Model of an ion on its second red and first blue sidebands with a Stark term: sixth level of a sector

A doublet (σz = ±1, σ₊ = σ₋† = |↑⟩⟨↓|) couples to an untruncated oscillator a. In units of a's quantum,
H = a†a + 2.5σz + 0.1σz a†a + 0.6(a²σ₊ + a†²σ₋) + 0.4(a†σ₊ + aσ₋).
Enclose the sixth-lowest eigenvalue E among the states that H connects to |0,↓⟩ (no quanta).

Bounds are rounded outwards (lower ones down, upper ones up). Gaps come from the printed numbers.

a²σ₊ annihilates |0,↓⟩, and a†σ₊ and a†²σ₋ alternately generate |0,↓⟩, |1,↑⟩, |3,↓⟩, |4,↑⟩, |6,↓⟩, …. In this chain d(n) = ⟨n|H|n⟩ and β(n) = ⟨n−1|H|n⟩², counting sites from 0.
|3j,↓⟩: d(2j) = 3j − 2.5 − 0.1(3j) = 2.7j − 2.5, β(2j) = 0.36(3j)(3j−1).
|3j+1,↑⟩: d(2j+1) = (3j+1) + 2.5 + 0.1(3j+1) = 3.3j + 3.6, β(2j+1) = 0.16(3j+1).
Thus d = −2.5, 3.6, 0.2, 6.9, 2.9, 10.2, 5.6, 13.5, … and β = 0, 0.16, 2.16, 0.64, 10.8, 1.12, 25.92, 1.6, ….

For any weight q > 0, a link can lower the energy by at most qψ(n)² + (β/q)ψ(n−1)², by a completed square. So H ≥ diag R, with R(n) = d(n) − q(n) − β(n+1)/q(n+1) and q(0) = 0. For the tail, q(2j) = 0.5(3j) and q(2j+1) = 0.25(3j+1) give
R(2j) = 2.7j − 2.5 − 0.5(3j) − 0.64 = 1.2j − 3.14,
R(2j+1) = 3.3j + 3.6 − 0.25(3j+1) − 0.72(3j+2) = 0.39j + 1.91.
Beyond site 12, R(n) ≥ R(13) = 4.25 ≥ x = 4.161, so there the pivots of H − x, eliminated inwards by p(n) = d(n) − x − β(n+1)/p(n+1), are at least q(n). From q(13) = 4.75, rounding down:
p(12): 9.539 − 3.04/4.75 → 8.899
p(11): 15.939 − 110.16/8.899 → 3.56
p(10): 6.839 − 2.56/3.56 → 6.119
p(9): 12.639 − 75.6/6.119 → 0.284
p(8): 4.139 − 2.08/0.284 → −3.185
p(7): 9.339 + 47.52/3.185 → 24.258
p(6): 1.439 − 1.6/24.258 → 1.373
p(5): 6.039 − 25.92/1.373 → −12.84
p(4): −1.261 + 1.12/12.84 → −1.174
p(3): 2.739 + 10.8/1.174 → 11.938
p(2): −3.961 − 0.64/11.938 → −4.015
p(1): −0.561 + 2.16/4.015 → −0.024
p(0): −6.661 + 0.16/0.024 → 0.005
With five negative pivots, Sylvester's law of inertia allows at most five levels below x, so E ≥ 4.161.

Cutting the chain after site 12 can only raise each level (Ritz). At x = 4.163, rounding up:
p(12): 9.537 → 9.537
p(11): 15.937 − 110.16/9.537 → 4.387
p(10): 6.837 − 2.56/4.387 → 6.254
p(9): 12.637 − 75.6/6.254 → 0.549
p(8): 4.137 − 2.08/0.549 → 0.349
p(7): 9.337 − 47.52/0.349 → −126.823
p(6): 1.437 + 1.6/126.823 → 1.45
p(5): 6.037 − 25.92/1.45 → −11.838
p(4): −1.263 + 1.12/11.838 → −1.168
p(3): 2.737 + 10.8/1.168 → 11.984
p(2): −3.963 − 0.64/11.984 → −4.016
p(1): −0.563 + 2.16/4.016 → −0.025
p(0): −6.663 + 0.16/0.025 → −0.263
Six are negative, so E < 4.163.

Likewise, with more digits and enough sites to converge, for levels 1 to 7:
level | uncoupled | lower | upper
1 | −2.5 | −2.5302 | −2.5301
2 | 0.2 | −0.4793 | −0.4792
3 | 2.9 | 0.8974 | 0.8975
4 | 3.6 | 2.1526 | 2.1527
5 | 5.6 | 3.3694 | 3.3695
6 | 6.9 | 4.1619 | 4.1620
7 | 8.3 | 4.5704 | 4.5705
Levels 6 and 7 stay at least 0.408 apart.

Levels 5 to 7 have the mean spacing D ≈ 0.601. Each row is a separate certificate, whose pivots keep more digits than the worked ones.
last site kept | lower (pivots) | upper (chain cut there) | gap/D | time
5 | 0.46 (tail) | 10.46 | 17 | 5 ms
7 | 1.66 (tail) | 8.78 | 12 | 5 ms
9 | 2.86 (tail) | 4.17 | 2.2 | 5 ms
11 | 4.06 (tail) | 4.17 | 0.18 | 4 ms
14 | 4.1619335 | 4.1619363 | 4.7e-6 | 5 ms
17 | 4.161934652 | 4.161934728 | 1.3e-7 | 6 ms
(tail): set by the least R further out.

The uncertified eigenvector's largest weights are 87% on |1,↑⟩ and 12% on |3,↓⟩, with ⟨a†a⟩ ≈ 1.26 and ⟨σz⟩ ≈ 0.750.